Ground-state bootstrap of an anharmonic well in a magnetic field

A spinless particle of unit mass and charge moves in ℝ³, with ħ = 1, in a uniform field B = 1 along z. H = ½(p − A)² + V, with A = ½B(−y, x, 0) and
  V = (x² + y² + z²) + (x² + y² + z²)² − 3(x²y² + x²z² + y²z²).
Bound the ground energy E₀ on both sides.

Bounds, including those on V and trial energies, are rounded outwards (lower ones down, upper ones up). Widths and growth factors come from the printed numbers, and keep two significant digits.

Expanded,
  H = 0.5p_x² + 0.5p_y² + 0.5p_z² − 0.5xp_y + 0.5yp_x + x⁴ − x²y² − x²z² + y⁴ − y²z² + z⁴ + 1.125x² + 1.125y² + z².
Means are averaged over the symmetries z → −z; (x, y) → (−x, −y); y → −y with complex conjugation; (x, y) → (y, −x). The equations of motion are
  i[H, x] = p_x + 0.5y
  i[H, y] = p_y − 0.5x
  i[H, z] = p_z
  i[H, p_x] = 0.5p_y − 4x³ + 2xy² + 2xz² − 2.25x
  i[H, p_y] = −0.5p_x + 2x²y − 4y³ + 2yz² − 2.25y
  i[H, p_z] = 2x²z + 2y²z − 4z³ − 2z
and stationarity gives
  O = xp_x: ⟨p_x²⟩ + 0.5⟨xp_y⟩ + 0.5⟨yp_x⟩ − 4⟨x⁴⟩ + 2⟨x²y²⟩ + 2⟨x²z²⟩ − 2.25⟨x²⟩ = 0
  O = yp_y: ⟨p_y²⟩ − 0.5⟨xp_y⟩ − 0.5⟨yp_x⟩ + 2⟨x²y²⟩ − 4⟨y⁴⟩ + 2⟨y²z²⟩ − 2.25⟨y²⟩ = 0
  O = zp_z: ⟨p_z²⟩ + 2⟨x²z²⟩ + 2⟨y²z²⟩ − 4⟨z⁴⟩ − 2⟨z²⟩ = 0
No operator lowers the ground energy, so ⟨O†[H, O]⟩ ≥ 0:
  O = x − iy: −⟨xp_y⟩ + ⟨yp_x⟩ + 0.5⟨x²⟩ + 0.5⟨y²⟩ + 1 ≥ 0
  O = p_x + ip_y: −0.5⟨p_x²⟩ − 0.5⟨p_y²⟩ + 4⟨x³p_y⟩ + 2⟨x²yp_x⟩ − 2⟨xy²p_y⟩ − 2⟨xz²p_y⟩ − 4⟨y³p_x⟩ + 2⟨yz²p_x⟩ + 2.25⟨xp_y⟩ − 2.25⟨yp_x⟩ + 5⟨x²⟩ + 5⟨y²⟩ − 2⟨z²⟩ + 2.25 ≥ 0
  O = p_x − ip_y: 0.5⟨p_x²⟩ + 0.5⟨p_y²⟩ − 4⟨x³p_y⟩ − 2⟨x²yp_x⟩ + 2⟨xy²p_y⟩ + 2⟨xz²p_y⟩ + 4⟨y³p_x⟩ − 2⟨yz²p_x⟩ − 2.25⟨xp_y⟩ + 2.25⟨yp_x⟩ + 5⟨x²⟩ + 5⟨y²⟩ − 2⟨z²⟩ + 2.25 ≥ 0
  O = p_x − ix: −⟨p_x²⟩ + 0.5⟨xp_y⟩ − 0.5⟨yp_x⟩ − 4⟨x⁴⟩ + 2⟨x²y²⟩ + 2⟨x²z²⟩ + 3.75⟨x²⟩ − ⟨y²⟩ − ⟨z²⟩ + 1.625 ≥ 0
  O = p_z − iz: −⟨p_z²⟩ + 2⟨x²z²⟩ + 2⟨y²z²⟩ − 4⟨z⁴⟩ − ⟨x²⟩ − ⟨y²⟩ + 4⟨z²⟩ + 1.5 ≥ 0
Products of x and p are Weyl-ordered.

The lowest Landau level and V ≥ −0.001, which a sum of squares proves, give E₀ ≥ 0.499. With mixed moments, H equals 2.16 + Σ v†Gv, where the positive pivots of G's Gaussian elimination show that it is a sum of squares:
  v = (y² − z², x² − z², 1), G = [1, −0.5, 0.007; −0.5, 1, 0.007; 0.007, 0.007, 0.03], pivots ≈ 1.0, 0.75, 0.030
    v†Gv = x⁴ − x²y² − x²z² + y⁴ − y²z² + z⁴ + 0.014x² + 0.014y² − 0.028z² + 0.03
  v = (p_y, ip_x, iy, x), G = [0.5, −0.17, −0.74, −0.25; −0.17, 0.5, 0.25, 0.74; −0.74, 0.25, 1.111, 0.37; −0.25, 0.74, 0.37, 1.111], pivots ≈ 0.50, 0.44, 0.016, 0.015
    v†Gv = 0.5p_x² + 0.5p_y² − 0.5xp_y + 0.5yp_x + 1.111x² + 1.111y² − 1.48
  v = (ip_z, z), G = [0.5, 0.71; 0.71, 1.028], pivots ≈ 0.50, 0.020
    v†Gv = 0.5p_z² + 1.028z² − 0.71
So E₀ ≥ 2.16.

By themselves, squares O†O with O above weight 2 add nothing, since their leading terms can't cancel. They count in the rows that impose both ⟨O†O⟩ ≥ 0 and ⟨O†[H, O]⟩ ≥ 0. The weights are 1 for x, y and z and 2 for each momentum. The table has the least and greatest ⟨H⟩ that the constraints allow, for all O up to a weight, from exactly checked semidefinite duals. The width between them is relative to E₀ − min V ≈ 2.66.

constraints | free moments | lower | upper | width | seconds
squares only | 9 | 2.20 | none | — | 0.08
both, weight 2 | 9 | 2.20 | 4.13 | 0.73 | 0.2
both, weight 3 | 22 | 2.6473 | 2.717 | 0.026 | 0.5
both, weight 4 | 44 | 2.656872 | 2.65769 | 3.1×10⁻⁴ | 1
both, weight 5 | 83 | 2.65693596 | 2.6569390 | 1.1×10⁻⁶ | 8

A trial state with 24 oscillator states a mode gives E₀ ≤ 2.65693637. With constraints left out at weight 4, each bound's distance from the opposite end of the best interval, [2.65693596, 2.65693637], grows by the factor in brackets:

restriction | lower | upper
momenta appear in no product | 2.639 (×280) | 4.12 (×1900)
no product of two momenta | 2.65650 (×6.8) | 2.6581 (×1.5)
no O above weight 2 mixes variables | 2.20 (×7100) | 4.13 (×2000)
⟨O†[H, O]⟩ ≥ 0 only to weight 3, stationarity kept | 2.6473 (×150) | 2.717 (×80)
⟨O†O⟩ only to weight 3 | 2.6534 (×55) | 2.670 (×17)

With ⟨H⟩ at most the trial state's energy, the constraints bound other means, beside uncertified values.

mean of | certified at weight 4 | an optimum with squares only
L = xp_y − yp_x | [0.00195, 0.00211] | 0 within 10⁻⁴
x² + y² | [0.50601, 0.50630] | 0.67
(x² + y²)² | [0.49006, 0.49071] | not fixed

The trial states (x + iy)ᵐ exp(−(x² + y²)/4v − z²/1) have energies
  m = 0: 0.25/v + 0.9375 + 1.75v + 5v² ≤ 2.688 at v = 0.24
  m = 1: 0.5/v + 0.4375 + 3.5v + 15v² ≤ 4.207 at v = 0.22
At B = 0, weight 4 and a trial state put the ground energy in [2.593279, 2.593351], so the diamagnetic shift is in [0.0635849, 0.0636574]. In other fields, at weight 4:

B | E₀ | ⟨xp_y − yp_x⟩
0.5 | [2.60933, 2.61014] | [0.0008, 0.0013]
1.5 | [2.73410, 2.73495] | [0.0026, 0.0033]
2 | [2.83836, 2.83921] | [0.0033, 0.0041]